A two-dimensional donor in a disc with a magnetic field: local-energy bounds

In effective atomic units, H = ½(−i∇ + A)² − 1/r acts in the 2D continuum region r < 1.5, with ψ = 0 at r = 1.5. The vector potential A_φ = ½r describes a uniform field B = 1. States go as e^(imφ). Bound E, the lowest level with m = 1, from both sides. Levels are counted within that sector.

Bounds, including intermediate ones, are rounded outwards (lower ones down, upper ones up). Gaps and shortfalls come from the printed numbers.

Here ½(m/r + A_φ)² = 0.5/r² + 0.5 + 0.125r². The terms 0.5 + 0.125r² are at least 0.5. Removing the wall at r = 1.5 lowers every level, to the Coulomb level n = 1 + 1/2 = 3/2, so E ≥ −1²/(2·1.5²) + 0.5 ≥ 0.2777. A share 0.26 of the kinetic energy holds −1/r above its level n = 3/2, −(2/9)/0.26. The other 0.74 sees the empty cavity, whose lowest level exceeds 3.262, so E ≥ 0.74·3.262 − (2/9)/0.26 + 0.5 ≥ 2.059. The tangent 1/r ≤ (7/32)/r² + 8/7 turns the empty cavity's Bessel order 1 into 3/4. That function's first positive zero exceeds 3.491, so E ≥ 3.491²/4.5 − 8/7 + 0.5 ≥ 2.065.

Put r = 1.5x and write the radial function as r f(x). On 0 < x < 1,
  Hf = [−64x f″ − 192f′ − (192 − 144x − 81x³)f]/(288x).
The boundary condition is f(1) = 0. If f > 0 inside, E lies between the extremes of the local energy e = Hf/f (Barta). For e to stay finite, f needs f′(0) = −f(0) (the cusp) and f″(1) = −3f′(1).

For f = a₀ + a₁x + a₂x² + a₃x³ that means a₀ + a₁ = 0, a₀ + a₁ + a₂ + a₃ = 0 and 3a₁ + 8a₂ + 15a₃ = 0, so f = 7 − 7x − 3x² + 3x³ = (1 − x)(7 − 3x²). Then e = (432 + 64x + 15x² − 27x⁴)/(224 − 96x²), which is least at x = 0 and greatest at x = 1, so 27/14 ≤ E ≤ 3.78125.

Degree 4 allows:
  f = (1 − x)(4 − 3x² + x³) = 4 − 4x − 3x² + 4x³ − x⁴,
  f′ = −4 − 6x + 12x² − 4x³,
  f″ = −6 + 24x − 12x²,
  288x·Hf = 2880x − 3840x² + 660x³ + 444x⁴ − 387x⁵ + 324x⁶ − 81x⁷,
  e = (960 − 320x − 100x² + 48x³ − 81x⁴ + 27x⁵)/(384 − 288x² + 96x³).
Expand both polynomials in x^j(1 − x)^(5 − j):
j | numerator | denominator | ratio
0 | 960 | 384 | 2.500
1 | 4480 | 1920 | 2.333
2 | 8220 | 3552 | 2.314
3 | 7428 | 3072 | 2.418
4 | 3235 | 1248 | 2.592
5 | 534 | 192 | 2.781
The denominators are positive, so f has no other zero and e is a weighted mean of the ratios. Rows 2 and 5, rounded outwards, prove 2.314 ≤ E ≤ 2.782.

Degree 6 does better:
  f = (1 − x)(149 − 106x² − x³ + 43x⁴ − 13x⁵) = 149 − 149x − 106x² + 105x³ + 44x⁴ − 56x⁵ + 13x⁶,
  f′ = −149 − 212x + 315x² + 176x³ − 280x⁴ + 78x⁵,
  f″ = −212 + 630x + 528x² − 1120x³ + 390x⁴,
  288x·Hf = 104336x − 101904x² − 90939x³ + 120043x⁴ − 31434x⁵ − 2055x⁶ + 5436x⁷ − 4536x⁸ + 1053x⁹,
  e = (104336 + 2432x − 88507x² + 31536x³ + 102x⁴ − 1953x⁵ + 3483x⁶ − 1053x⁷)/(42912 − 30528x² − 288x³ + 12384x⁴ − 3744x⁵).
Expand both polynomials in x^j(1 − x)^(7 − j):
j | numerator | denominator | ratio
0 | 104336 | 42912 | 2.4314
1 | 732784 | 300384 | 2.4395
2 | 2117141 | 870624 | 2.4318
3 | 3277241 | 1348992 | 2.4294
4 | 2941576 | 1207872 | 2.4353
5 | 1530035 | 627552 | 2.4381
6 | 428436 | 176256 | 2.4308
7 | 50376 | 20736 | 2.4294
Rows 7 and 1, rounded outwards, prove 2.4293 ≤ E ≤ 2.4395. Subdivision sharpens that to 2.4293 ≤ E ≤ 2.4347, with e least at x = 1.

The next level in the sector is Δ ≈ 7.32 higher. Polynomials fitted to flatten e about a numerical solution's energy, checked exactly, give:
degree | lower | upper | gap/Δ | seconds
5 | 2.397 | 2.474 | 0.011 | 0.007
7 | 2.4328 | 2.4344 | 2.2e-4 | 0.01
9 | 2.433567 | 2.433586 | 2.6e-6 | 0.02
11 | 2.43357665 | 2.43357683 | 2.5e-8 | 0.02

At E ≈ 2.434 the eigenfunction's series begins 1 − x − 0.713x² + 0.723x³ + 0.221x⁴ − 0.235x⁵, and f/149 begins 1 − x − 0.711x² + 0.705x³ + 0.295x⁴ − 0.376x⁵. The printed f of degree 6 has ⟨r⟩ ≈ 0.7868, against 0.7868 for the eigenfunction (both uncertified). Its bounds are 7.4e-4 Δ apart, while its mean energy agrees with E to 1e-8 Δ. The comparison bounds fall short of the best upper bound by 0.29 Δ (free atom), 0.051 Δ (shared kinetic energy) and 0.050 Δ (inverse-square tangent).

Local-energy bounds on the same level with ∂ψ/∂r = −σψ at r = 1.5:
σ | lower | upper
0 | 0.4398 | 0.4399
0.7 | 0.9089 | 0.9090
7 | 2.0170 | 2.0171
∞ (ψ = 0) | 2.4335 | 2.4336